A sum of squares for the transverse-field Ising model on a graph of six sites and 14 bonds

Each site has a spin ½ with Pauli matrices X, Y, Z, and a string is a product of these. Enclose the lowest eigenvalue E₀ of
  (a) H = −Z₁Z₂ − Z₁Z₃ − Z₁Z₄ − Z₁Z₅ + 2Z₂Z₃ + 2Z₂Z₄ + 2Z₂Z₅ − Z₂Z₆ + 2Z₃Z₄ + 2Z₃Z₅ − Z₃Z₆ + 2Z₄Z₅ − Z₄Z₆ − Z₅Z₆ − X₁ − 2X₂ − 2X₃ − 2X₄ − 2X₅ − X₆
  (b) H = −Z₁Z₂ − Z₁Z₃ − Z₁Z₄ − Z₁Z₅ − Z₂Z₃ − Z₂Z₄ − Z₂Z₅ − Z₂Z₆ − Z₃Z₄ − Z₃Z₅ − Z₃Z₆ − Z₄Z₅ − Z₄Z₆ − Z₅Z₆ − X₁ − X₂ − X₃ − X₄ − X₅ − X₆

Bounds are rounded outwards (lower ones down, upper ones up). Unless stated otherwise, percentages come from the rounded numbers as printed.

(a) Giving each term its own lowest eigenvalue, E₀ ≥ −30. The aim is to write the energy as a constant plus squares A†A, whose means cannot be negative. H is unchanged by the site permutations (2 3 4 5), (1 6) and (2 3). Average the ground state over the group that these generate, and write ≃ between operators that then have equal means. Then H ≃ −8Z₁Z₂ + 12Z₂Z₃ − 2X₁ − 8X₂. In A†A, two strings with real coefficients leave a cross term only if they commute, and a relative factor i reverses that. Take
  A₁ = 4 − 4X₁ − Z₁Z₆
    A₁² = 33 − 32X₁ − 8Z₁Z₆
  A₂ = 2Z₁ − 3Z₂ − 3Z₃ − 9Z₄ − 3Z₅ + 2Z₆ + 8iY₄
    A₂†A₂ = 180 − 12Z₁Z₂ − 12Z₁Z₃ − 36Z₁Z₄ − 12Z₁Z₅ + 8Z₁Z₆ + 18Z₂Z₃ + 54Z₂Z₄ + 18Z₂Z₅ − 12Z₂Z₆ + 54Z₃Z₄ + 18Z₃Z₅ − 12Z₃Z₆ + 54Z₄Z₅ − 36Z₄Z₆ − 144X₄ − 12Z₅Z₆ ≃ 180 − 144Z₁Z₂ + 8Z₁Z₆ + 216Z₂Z₃ − 144X₂
Let W = A₁² + A₂†A₂, and compare it with the energy term by term:
operator | coefficient in W | in 18H
Z₁Z₂ | −144 | −144
Z₂Z₃ | 216 | 216
X₁ | −32 | −36
X₂ | −144 | −144
Z₁Z₆ | −8 + 8 = 0 | 0
1 | 33 + 180 = 213 | 0
So 18H ≃ W − 213 − 4X₁. As ⟨W⟩ ≥ 0 and no string's mean exceeds 1 in size, E₀ ≥ (−213 − 4)/18 = −217/18 ≥ −12.0556.

For an upper bound, take these blocks side by side (unnormalized, with Z = 1 on ↑):
  4|↑↑↑⟩ + 3|↑↑↓⟩ + 2|↑↓↑⟩ + 3|↑↓↓⟩ + 3|↓↑↑⟩ + 2|↓↑↓⟩ + 3|↓↓↑⟩ + 4|↓↓↓⟩ on sites 1, 3 and 6, with ⟨X₁⟩ = ⟨X₆⟩ = 18/19, ⟨Z₁⟩ = ⟨Z₃⟩ = ⟨Z₆⟩ = 0, ⟨X₃⟩ = 17/19, ⟨Z₁Z₃⟩ = ⟨Z₃Z₆⟩ = 6/19
  |↑↑↑⟩ + 2|↑↑↓⟩ + 2|↑↓↑⟩ + 2|↑↓↓⟩ + 2|↓↑↑⟩ + 2|↓↑↓⟩ + 2|↓↓↑⟩ + |↓↓↓⟩ on sites 2, 4 and 5, with ⟨X₂⟩ = ⟨X₄⟩ = ⟨X₅⟩ = 12/13, ⟨Z₂⟩ = ⟨Z₄⟩ = ⟨Z₅⟩ = 0, ⟨Z₂Z₄⟩ = ⟨Z₂Z₅⟩ = ⟨Z₄Z₅⟩ = −3/13
A term's mean is the product of its parts' means in the blocks. This gives ⟨H⟩ = −6/19 + 2·(−3/13) + 2·(−3/13) − 6/19 + 2·(−3/13) − 18/19 − 2·(12/13) − 2·(17/19) − 2·(12/13) − 2·(12/13) − 18/19 = −2776/247 ≤ −11.2388.

Hence −12.0556 ≤ E₀ ≤ −11.2388, a gap of 7.3% of the trial energy's depth below the spectrum's mean (at 0). Numerically (uncertified) E₀ ≈ −11.8737, so the upper bound has 78% of the slack. Of the unrounded lower bound's slack in the ground state, in shares rounded to add up, the squares in turn hold 35%, 58%, and the leftover terms 7%.

(b) Term by term, E₀ ≥ −20. Average as before. Then H ≃ −8Z₁Z₂ − 6Z₂Z₃ − 2X₁ − 4X₂. Take
  A₁ = 10Z₁Z₃ − 10Z₃Z₄ + 3X₄ + 3iZ₁Y₂ − 3iY₁Z₃ − 2iY₂Z₃ + 3iZ₁Y₄ + 2iZ₃Y₄
    A₁†A₁ = 244 − 218Z₁Z₄ − 60X₁ − 40X₄ − 12Z₃Z₄ + 10Y₂Y₄ + 12Y₁Y₂ − 12Y₁Y₄ ≃ 244 − 218Z₁Z₂ − 60X₁ − 40X₂ − 12Z₂Z₃ + 10Y₂Y₃
  A₂ = 4Z₂ − 4Z₅ − iY₂ + iY₅
    A₂†A₂ = 34 − 32Z₂Z₅ − 8X₂ − 8X₅ − 2Y₂Y₅ ≃ 34 − 32Z₂Z₃ − 16X₂ − 2Y₂Y₃
Let W = A₁†A₁ + 5A₂†A₂:
operator | in W | in 30H
Z₁Z₂ | −218 | −240
Z₂Z₃ | −12 + 5·(−32) = −172 | −180
X₁ | −60 | −60
X₂ | −40 + 5·(−16) = −120 | −120
Y₂Y₃ | 10 + 5·(−2) = 0 | 0
1 | 244 + 5·34 = 414 | 0
So 30H ≃ W − 414 − 22Z₁Z₂ − 8Z₂Z₃. Thus E₀ ≥ (−414 − 22 − 8)/30 = −74/5 = −14.8.

For an upper bound, take these blocks side by side:
  |↑↓↓⟩ + |↓↑↓⟩ + |↓↓↑⟩ + 7|↓↓↓⟩ on sites 1, 4 and 6, with ⟨X₁⟩ = ⟨X₄⟩ = ⟨X₆⟩ = 7/26, ⟨Z₁⟩ = ⟨Z₄⟩ = ⟨Z₆⟩ = −25/26, ⟨Z₁Z₄⟩ = ⟨Z₄Z₆⟩ = 12/13
  |↑↓↓⟩ + |↓↑↓⟩ + |↓↓↑⟩ + 7|↓↓↓⟩ on sites 2, 3 and 5, with ⟨X₂⟩ = ⟨X₃⟩ = ⟨X₅⟩ = 7/26, ⟨Z₂⟩ = ⟨Z₃⟩ = ⟨Z₅⟩ = −25/26, ⟨Z₂Z₃⟩ = ⟨Z₂Z₅⟩ = ⟨Z₃Z₅⟩ = 12/13
This gives ⟨H⟩ = −(−25/26)·(−25/26) − (−25/26)·(−25/26) − 12/13 − (−25/26)·(−25/26) − 12/13 − (−25/26)·(−25/26) − 12/13 − (−25/26)·(−25/26) − (−25/26)·(−25/26) − 12/13 − (−25/26)·(−25/26) − (−25/26)·(−25/26) − 12/13 − (−25/26)·(−25/26) − 7/26 − 7/26 − 7/26 − 7/26 − 7/26 − 7/26 = −9837/676 ≤ −14.5517.

Hence −14.8 ≤ E₀ ≤ −14.5517, a gap of 1.7% of the trial energy's depth below the spectrum's mean (at 0). Numerically E₀ ≈ −14.6537, so the lower bound has 59% of the slack. The squares hold 57%, 9%, and the leftover terms 34%.